26 free fermions in a polyomino of 13 squares

· · A · · ·
· · B C · ·
· D E F · ·
G H I J K L
· M · · · ·

A to M are unit squares. Spinless fermions fill the lowest 26 levels λₙ of the continuum −∇² in their union, which has hard walls. Bound each level and the total energy. How sharp is Yang's inequality?

Bounds are rounded outwards (lower ones down, upper ones up). Gaps and percentages come from the printed bounds.

With area 13, the Li–Yau bound on the sum is 2π×26²/13 ≥ 326.7. Cutting the region into rectangles, and freeing each side that isn't entirely wall, lowers every level. A rectangle's levels are π² times the sum of (half-waves/length)² along x and y:

piece | size | hard on | levels/π²
AB | 1×2 | left, top | (1/2)² + (1/4)² = 5/16; (1/2)² + (3/4)² = 13/16; (1/2)² + (5/4)² = 29/16; (3/2)² + (1/4)² = 37/16; too high: (3/2)² + (3/4)² = 45/16
C | 1×1 | right, top | (1/2)² + (1/2)² = 1/2; (1/2)² + (3/2)² = 5/2; (3/2)² + (1/2)² = 5/2; too high: (3/2)² + (3/2)² = 9/2
DH | 1×2 | top | 0 + (1/4)² = 1/16; 0 + (3/4)² = 9/16; 1 + (1/4)² = 17/16; 0 + (5/4)² = 25/16; 1 + (3/4)² = 25/16; 1 + (5/4)² = 41/16; too high: 0 + (7/4)² = 49/16
EFIJ | 2×2 | bottom | 0 + (1/4)² = 1/16; (1/2)² + (1/4)² = 5/16; 0 + (3/4)² = 9/16; (1/2)² + (3/4)² = 13/16; 1 + (1/4)² = 17/16; 0 + (5/4)² = 25/16; 1 + (3/4)² = 25/16; (1/2)² + (5/4)² = 29/16; (3/2)² + (1/4)² = 37/16; 1 + (5/4)² = 41/16; too high: (3/2)² + (3/4)² = 45/16
G | 1×1 | left, bottom, top | (1/2)² + 1 = 5/4; too high: (3/2)² + 1 = 13/4
KL | 2×1 | right, bottom, top | (1/4)² + 1 = 17/16; (3/4)² + 1 = 25/16; (5/4)² + 1 = 41/16; too high: (1/4)² + 2² = 65/16
M | 1×1 | left, right, bottom | 1 + (1/2)² = 5/4; too high: 1 + (3/2)² = 13/4

Hard partitions raise every level:

piece | size | levels/π²
A, G | 1×1 | 1 + 1 = 2; too high: 1 + 2² = 5
BCEFIJ | 2×3 | (1/2)² + (1/3)² = 13/36; (1/2)² + (2/3)² = 25/36; 1 + (1/3)² = 10/9; (1/2)² + 1 = 5/4; 1 + (2/3)² = 13/9; 1 + 1 = 2; (1/2)² + (4/3)² = 73/36; (3/2)² + (1/3)² = 85/36; (3/2)² + (2/3)² = 97/36; 1 + (4/3)² = 25/9; (1/2)² + (5/3)² = 109/36; (3/2)² + 1 = 13/4; 1 + (5/3)² = 34/9; (3/2)² + (4/3)² = 145/36; 2² + (1/3)² = 37/9; too high: (1/2)² + 2² = 17/4
DHM | 1×3 | 1 + (1/3)² = 10/9; 1 + (2/3)² = 13/9; 1 + 1 = 2; 1 + (4/3)² = 25/9; 1 + (5/3)² = 34/9; 2² + (1/3)² = 37/9; too high: 2² + (2/3)² = 40/9
KL | 2×1 | (1/2)² + 1 = 5/4; 1 + 1 = 2; (3/2)² + 1 = 13/4; too high: (1/2)² + 2² = 17/4

Crouzeix–Raviart levels μₙ on triangles of diameter at most h give 1/λₙ ≤ 1/μₙ + (0.1893h)² (Liu). This proves λ₃₀ ≥ 39.6, which lets the Lehmann–Goerisch method turn 29 piecewise polynomial Ritz functions into lower bounds. Level by level, there are four lower bounds and two upper ones:

n | ≥ cut | ≥ enclosing 6×5 box | ≥ Liu | ≥ Lehmann | ≤ Ritz | ≤ partitioned
1 | 0.61 | 0.66 | 2.57 | 2.5881 | 2.5883 | 3.57
2 | 0.61 | 1.49 | 4.94 | 4.9811 | 4.9812 | 6.86
3 | 3.08 | 1.85 | 6.36 | 6.4059 | 6.4060 | 10.97
4 | 3.08 | 2.67 | 8.47 | 8.5593 | 8.5594 | 10.97
5 | 4.93 | 2.86 | 10.26 | 10.3370 | 10.3371 | 12.34
6 | 5.55 | 3.82 | 10.66 | 10.7407 | 10.7408 | 12.34
7 | 5.55 | 4.04 | 12.07 | 12.1553 | 12.1555 | 14.26
8 | 8.01 | 4.64 | 12.25 | 12.3284 | 12.3285 | 14.26
9 | 8.01 | 4.78 | 14.12 | 14.2257 | 14.2259 | 19.74
10 | 10.48 | 5.96 | 14.50 | 14.6198 | 14.6200 | 19.74
11 | 10.48 | 6.02 | 16.07 | 16.1807 | 16.1808 | 19.74
12 | 10.48 | 6.59 | 16.55 | 16.6603 | 16.6604 | 19.74
13 | 12.33 | 7.24 | 19.27 | 19.4638 | 19.4639 | 19.74
14 | 12.33 | 7.41 | 19.34 | 19.5179 | 19.5180 | 20.02
15 | 15.42 | 7.93 | 19.60 | 19.7392 | 19.7393 | 23.31
16 | 15.42 | 8.43 | 22.03 | 22.2726 | 22.2728 | 26.60
17 | 15.42 | 8.78 | 23.66 | 23.9290 | 23.9292 | 27.42
18 | 15.42 | 10.14 | 24.38 | 24.6316 | 24.6319 | 27.42
19 | 15.42 | 10.26 | 25.44 | 25.7756 | 25.7759 | 29.89
20 | 17.88 | 10.40 | 26.34 | 26.6625 | 26.6627 | 32.08
21 | 17.88 | 10.70 | 27.84 | 28.2285 | 28.2289 | 32.08
22 | 22.82 | 10.96 | 29.52 | 29.8777 | 29.8784 | 37.29
23 | 22.82 | 11.44 | 31.45 | 31.9103 | 31.9111 | 37.29
24 | 24.67 | 12.33 | 31.97 | 32.4433 | 32.4444 | 39.76
25 | 24.67 | 13.17 | 32.43 | 32.9047 | 32.9059 | 40.58
26 | 25.29 | 13.42 | 35.26 | 35.7637 | 35.7677 | 40.58

Below, bracketing sums the cut and partitioned columns, and the finer Liu row and the last row sum theirs. The other rows are separate runs. Rows with a polynomial degree use Lehmann–Goerisch and Ritz, on meshes that are plain or graded towards the re-entrant corners. Liu's totals are compared with the last upper bound.

method | size | total ≥ | total ≤ | gap/upper | time
bracketing | 7 and 5 pieces | 328 | 599 | 45% | –
Liu, h = 0.35 | 580 edges | 432.3 | – | 14% | 0.1 s
Liu, h = 0.088 | 9808 edges | 497.3 | – | 1.1% | 2.6 s
degree 2 | 165 functions | no bound, as Ritz value 29 is 42.13 | 532.2 | – | 20 ms
degree 3 | 403 functions | 482 | 506 | 4.7% | 70 ms
degree 3, graded | 1015 functions | 494.1 | 504.0 | 2.0% | 0.2 s
degree 5, graded | 4671 functions | 502.902 | 502.914 | 0.0024% | 0.8 s

In the plane, Yang's second inequality limits each level to three times the mean of those before it. For n = 2 to 26, the Ritz values make that at most 7.77, 11.4, 14.0, 17.0, 19.8, 21.9, 24.0, 25.6, 27.5, 29.1, 30.9, 32.5, 34.5, 36.2, 37.8, 39.6, 41.5, 43.3, 45.1, 46.8, 48.6, 50.5, 52.5, 54.3, 56.1. It comes closest at n = 2, where Lehmann's bound is 64% of the limit.